Temple's bound for LiHe₂H₅¹¹⁺ as a piece of the square lattice

Nuclei 1–8, of charges 1, 1, 2, 3, 1, 1, 2, 1, are fixed in the xy plane at (0,1), (1,0), (1,1), (2,1), (2,2), (3,0), (3,1) and (4,1), in units of 0.6. An electron in ℝ³, at distances r₁, …, r₈ from them, has H = −½Δ − 1/r₁ − 1/r₂ − 2/r₃ − 3/r₄ − 1/r₅ − 1/r₆ − 2/r₇ − 1/r₈ in atomic units. We enclose its ground energy E from a trial function's mean ⟨H⟩ and variance σ².

Bounds are rounded outwards (lower ones down, upper ones up), and gaps come from the printed numbers. Each basis's ⟨H⟩ and Eckart's numerator are rounded up, and ρ and Eckart's denominator down.

The point group C₂v makes the sites within {1,8}, {2,6} and {3,7} equivalent. The distances, which the sums use unrounded, are
site | to 1 | to 2 | to 3 | to 4 | to 5 | to 6 | to 7 | to 8 | others' charge/distance, summed | ⟨H⟩ in its 1s orbital
1 | 0 | 0.849 | 0.6 | 1.2 | 1.34 | 1.90 | 1.8 | 2.4 | 9.81 | −7.56
2 | 0.849 | 0 | 0.6 | 0.849 | 1.34 | 1.2 | 1.34 | 1.90 | 11.6 | −8.38
3 | 0.6 | 0.6 | 0 | 0.6 | 0.849 | 1.34 | 1.2 | 1.8 | 12.5 | −12.6
4 | 1.2 | 0.849 | 0.6 | 0 | 0.6 | 0.849 | 0.6 | 1.2 | 12.4 | −16.2
5 | 1.34 | 1.34 | 0.849 | 0.6 | 0 | 1.34 | 0.849 | 1.34 | 12.7 | −8.71

The ground state has no node, so the group leaves it unchanged, and all trial functions below are invariant too. If ρ is at most the next level of that symmetry, then ⟨(H−E)(H−ρ)⟩ ≥ 0, so E ≥ ⟨H⟩ − σ²/(ρ − ⟨H⟩) once ⟨H⟩ < ρ. Birman–Schwinger with N Sturmian shells on each of the 8 sites and a bounded tail certifies these floors under the first three such levels:
N | lowest | second | third | time
2 | −19.6 | −14.7 | −12.5 | 60 ms
4 | −17.1 | −10.7 | −10.1 | 60 ms
6 | −16.8 | −10.3 | −9.65 | 0.1 s
8 | −16.8 | −10.3 | −9.56 | 0.4 s
12 | −16.70 | −10.24 | −9.524 | 4.7 s
So take ρ = −10.3.

As a first trial function u, add up
3e^(−12rᵢ²) for i = 3,7;
5e^(−1.5r₄²) + 10e^(−12r₄²);
−e^(−1.5r₅²) + e^(−12r₅²).
With T = −½Δ and V = T − H, normalized u has ⟨T⟩ = 4.88, ⟨V⟩ = 21.09, ‖Tu‖² = 82.5, 2⟨Tu,Vu⟩ = 313.9 and ⟨V²⟩ = 528.7. So ⟨H⟩ is in [−16.21, −16.20] and σ² = ‖Hu‖² − ⟨H⟩² ≈ 82.5 − 313.9 + 528.7 − 262.7, from unrounded integrals, is at most 34.7, which gives E ≥ −16.21 − 34.7/5.9 ≥ −22.1.

Now give each site Gaussians with exponents 0.3×2.5ʲ, j = 0–31 for s, 1–10 for p, 1–6 for d and 2–4 for f, and keep their combinations of that symmetry; the interval integrals take 64 s. Temple uses the Ritz vector, and Lehmann's bound is Temple's maximized over the basis, which grows in j or in angular momentum, whichever gives the smaller σ². The split is the percentage of σ² within 0.03 of a site, from 0.03 to 0.3, and beyond 0.3 (uncertified).
basis | size | ⟨H⟩ | σ² ≤ | split | Temple | Lehmann | its gap/(−E)
s, j≤3 | 20 | −16.31 | 31.1 | 36/55/9 | −21.5 | −19.6 | 20%
s, j≤6 | 35 | −16.65 | 17.3 | 82/16/2 | −19.4 | −18.3 | 9.9%
s, j≤10 | 55 | −16.663 | 3.74 | 84/10/6 | −17.26 | −17.13 | 2.8%
s, j≤15 | 80 | −16.663 | 0.902 | 37/37/26 | −16.81 | −16.80 | 0.82%
sp, j≤15 | 160 | −16.6777 | 0.447 | 76/15/9 | −16.748 | −16.739 | 0.37%
sp, j≤20 | 185 | −16.6777 | 0.148 | 27/45/28 | −16.701 | −16.697 | 0.12%
spd, j≤20 | 263 | −16.67915 | 0.0350 | 95/3/2 | −16.6847 | −16.6845 | 0.032%
spd, j≤25 | 288 | −16.679153 | 0.00527 | 69/16/15 | −16.67998 | −16.67990 | 0.0045%
spd, j≤31 | 318 | −16.679153 | 0.00210 | 21/41/38 | −16.67949 | −16.67941 | 0.0015%
spdf, j≤31 | 366 | −16.679162 | 0.00107 | 33/36/31 | −16.67933 | −16.67929 | 0.00077%
In the last row Temple's bound is 0.00107/6.38 ≈ 0.00017 under ⟨H⟩, and beats the Sturmian floor −16.70.

Raising the top exponent from 2.7×10⁷ to 2.7×10⁹ divides σ² by 6.6 and lifts Temple's bound by 0.0047, while the unrounded ⟨H⟩ moves by less than 10⁻⁹. A missing cusp costs variance in proportion to (charge × ψ)² at the site. The best ψ has |ψ| = 0.10 at {1,8}, |ψ| = 0.28 at {2,6}, |ψ| = 1.0 at {3,7}, |ψ| = 3.1 at {4} and |ψ| = 0.54 at {5}, which, counting every site, predicts shares of <1%, <1%, 8%, 91% and <1%; within 0.03 of the sites, the row spd, j≤20 has <1%, <1%, 9%, 91% and <1%. In the row s, j≤6, Lehmann's vector cuts Temple's error, measured from −16.679162, 1.7-fold although only 76% of it is the wanted state; 9% is the last row's second Ritz state, at −10.2.

Leaving out some of the 366 functions moves the two unrounded bounds as follows:
left out | ⟨H⟩ rises by | Lehmann falls by
j>10 | 4.1×10⁻⁵ | 0.35
exponents up to 0.75 | 2.2×10⁻⁵ | 5.1×10⁻⁵
p | 0.00098 | 0.014
d | 0.00098 | 0.0085
f | 8.7×10⁻⁶ | 0.00012
those on {1,8} | 0.00010 | 0.0015
those on {2,6} | 0.00086 | 0.0051
those on {3,7} | 0.034 | 0.18
those on {4} | 0.23 | 0.57
those on {5} | 0.0013 | 0.010

With ρ = −14.7 from N = 2, Temple's last gap would be 0.00054 in place of 0.00017. Ignoring symmetry, ρ couldn't exceed the first excited level, about −12.42 (uncertified), which would widen the gap at least 1.4-fold. Lehmann's method with two levels under ρ = −9.53 gives E ≥ −16.67928. Its floor for the second level of this symmetry, with the second Ritz value, puts that level in [−10.23053, −10.22999], which is [6.44863, 6.44929] above E. By Eckart's inequality, at most (⟨H⟩ − E)/(ρ − E) ≤ 0.00012/6.37 ≤ 1.9×10⁻⁵ of the last Ritz vector's squared norm lies outside the true state. Altogether −16.67928 ≤ E ≤ −16.679162.